Order of two Bloch levels at Γ in a square lattice with plane group p4gm

A particle in the infinite continuum has H = −∇² + V, with

V = 0.8 C₁ − C₂
C₁ = cos 2x + cos 2y
C₂ = sin 4x sin y − sin x sin 4y

Lengths are in units of a/2π and energies of (2πħ/a)²/2m, for a square of side a. Reciprocal vectors G = (h, j) have integer entries, and |G|² = h² + j².

At Bloch vector k = (0, 0), sector A is even under (x, y) → (x + π, −y + π), and odd under (−x + π, y + π). Sector B is odd under (−x + π, y + π) and (−y + π, −x + π). Bound their lowest levels, E_A and E_B, and Δ = E_B − E_A.

Bounds are rounded outwards (lower ones down, upper ones up), and each term in a sum's upper bound is rounded up. Percentages and bounds on Δ come from the printed numbers.

Term by term V ≥ −(0.8×2 + 1×2) = −3.6, and subdividing the cell proves V ≥ v = −3.11.

Sector A has symmetrized waves of kinetic energy 1, 2, 4, …, of which seven are needed.

function | kinetic energy t | mean square
f₁ = sin y | 1 | 1/2
f₂ = cos 2x sin y | 5 | 1/4
f₃ = sin 3y | 9 | 1/2
f₄ = sin x cos 3y | 10 | 1/4
f₅ = sin 4x | 16 | 1/2
f₆ = sin 4x cos 2y | 20 | 1/4
f₇ = sin x cos 5y | 26 | 1/4

C₁f₁ = −(1/2) f₁ + f₂ + (1/2) f₃
C₂f₁ = −(1/2) f₄ + (1/2) f₅ − (1/2) f₆ + (1/2) f₇
Vf₁ = −0.4 f₁ + 0.8 f₂ + 0.4 f₃ + 0.5 f₄ − 0.5 f₅ + 0.5 f₆ − 0.5 f₇

So f₁ has energy θ = 1 − 0.4 = 0.6, and squared couplings (after normalization) w₂ = 0.8²/2 = 0.32, w₃ = 0.4² = 0.16, w₄ = 0.5²/2 = 0.125, w₅ = 0.5² = 0.25, w₆ = 0.5²/2 = 0.125 and w₇ = 0.5²/2 = 0.125. W = V − v is nonnegative with mean 2.71 in f₁, so Cauchy–Schwarz gives W ≥ |Wf₁⟩⟨Wf₁|/⟨f₁, Wf₁⟩ (Aronszajn). This rank-one term lifts the lowest level of −∇² + v from −2.11 to at least E, for any E between that and the next level, −1.11, at which Σ w/(t + v − E) ≤ 2.71²/(E + 2.11) − 2.71. At E = −1.12 the left side is 0.32/3.01 + 0.16/7.01 + 0.125/8.01 + 0.25/14.01 + 0.125/18.01 + 0.125/24.01 ≤ 0.107 + 0.023 + 0.016 + 0.018 + 0.007 + 0.006 = 0.177 and the right is at least 4.708, so E_A ≥ −1.12. V averages −0.4 in f₂, so f₁ + u f₂ has energy (0.6 + 0.8 u + 2.3 u²)/(1 + 0.5 u²), and u = −0.2 gives E_A ≤ 0.53.

Sector B starts at t = 1, 5, 9, …, of which six are needed.

function | t | mean square
g₁ = cos x + cos y | 1 | 1
g₂ = cos 2x cos y + cos x cos 2y | 5 | 1/2
g₃ = cos 3x + cos 3y | 9 | 1
g₄ = sin 3x sin y − sin x sin 3y | 10 | 1/2
g₅ = sin 4x sin 2y − sin 2x sin 4y | 20 | 1/2
g₆ = sin 5x sin y − sin x sin 5y | 26 | 1/2

C₁g₁ = (1/2) g₁ + g₂ + (1/2) g₃
C₂g₁ = (1/2) g₄ + (1/2) g₅ + (1/2) g₆
Vg₁ = 0.4 g₁ + 0.8 g₂ + 0.4 g₃ − 0.5 g₄ − 0.5 g₅ − 0.5 g₆

Here θ = 1 + 0.4 = 1.4, and w₂ = 0.8²/2 = 0.32, w₃ = 0.4² = 0.16, w₄ = 0.5²/2 = 0.125, w₅ = 0.5²/2 = 0.125 and w₆ = 0.5²/2 = 0.125. Now W has mean 3.51, and E = 1.01 lies between −2.11 and 1.89. The sum is 0.32/0.88 + 0.16/4.88 + 0.125/5.88 + 0.125/15.88 + 0.125/21.88 ≤ 0.364 + 0.033 + 0.022 + 0.008 + 0.006 = 0.433, against 3.51²/3.12 − 3.51 ≥ 0.438, so E_B ≥ 1.01. V averages 0.4 in g₂, so g₁ + u g₂ has energy (1.4 + 0.8 u + 2.7 u²)/(1 + 0.5 u²), and u = −0.2 gives E_B ≤ 1.33.

So far 0.48 ≤ Δ ≤ 2.45, which already puts A lower. Now let P project on a sector's n functions of least kinetic energy, listed above or not. Ritz's upper bound ignores the rest. Schur's lower bound keeps the couplings to them, but lowers V to −3.11 among them. Aronszajn's lowers W = V + 3.11 ≥ 0 to WP(PWP)⁻¹PW, and also bounds the second level, which Temple's inequality needs.

sector | n | Ritz (upper) | Schur | Aronszajn | Temple | (upper − best lower)/splitting | time
A | 1 | 0.60 | −1.12 | −1.12 | no bound | 211% | 3 ms
A | 3 | 0.60 | 0.30 | 0.34 | −0.27 | 32% | 3 ms
A | 7 | 0.502 | 0.441 | 0.443 | −0.003 | 7.2% | 3 ms
A | 17 | 0.4604 | 0.4527 | 0.4528 | 0.3421 | 0.93% | 4 ms
A | 40 | 0.453533 | 0.453521 | 0.453521 | 0.453101 | 0.0015% | 6 ms
B | 1 | 1.40 | 0.98 | 1.01 | 0.44 | 48% | 2 ms
B | 3 | 1.302 | 1.258 | 1.259 | 1.192 | 5.3% | 5 ms
B | 7 | 1.2756 | 1.2692 | 1.2692 | 1.2422 | 0.78% | 3 ms
B | 16 | 1.269963 | 1.269935 | 1.269936 | 1.269662 | 0.0033% | 4 ms
B | 36 | 1.26993735 | 1.26993734 | 1.26993734 | 1.26993726 | 1.2×10⁻⁶% | 6 ms

Hence 0.81640434 ≤ Δ ≤ 0.81641635, and A is lower. Among all the levels at this k (uncertified), E_A is shared by bands 2 and 3 and E_B is band 5.

First-order perturbation theory gives Δ = 0.8. Second order gives 0.6 − 0.32/4 − 0.16/8 − 0.125/9 − 0.25/15 − 0.125/19 − 0.125/25 ≈ 0.45787 for A, which is provably too high, by about 0.53% of |Δ|. For B it gives 1.4 − 0.32/4 − 0.16/8 − 0.125/9 − 0.125/19 − 0.125/25 ≈ 1.27453, which is provably too high, by about 0.56% of |Δ|.

Against E_A ≈ 0.4535, at n = 7 the Ritz value, 0.5020, is 0.0485 too high and the Schur bound, 0.4416, is 0.0119 too low. The omitted part of the state has mean kinetic energy 14 and mean potential −0.7 (uncertified), where the bound assumes −3.11. Giving every omitted function the least of their kinetic energies, 10, makes the Schur bound 0.3925, which multiplies its error by 5.1. Using the floor −3.6 instead makes the Schur bound 0.4383, which multiplies its error by 1.3.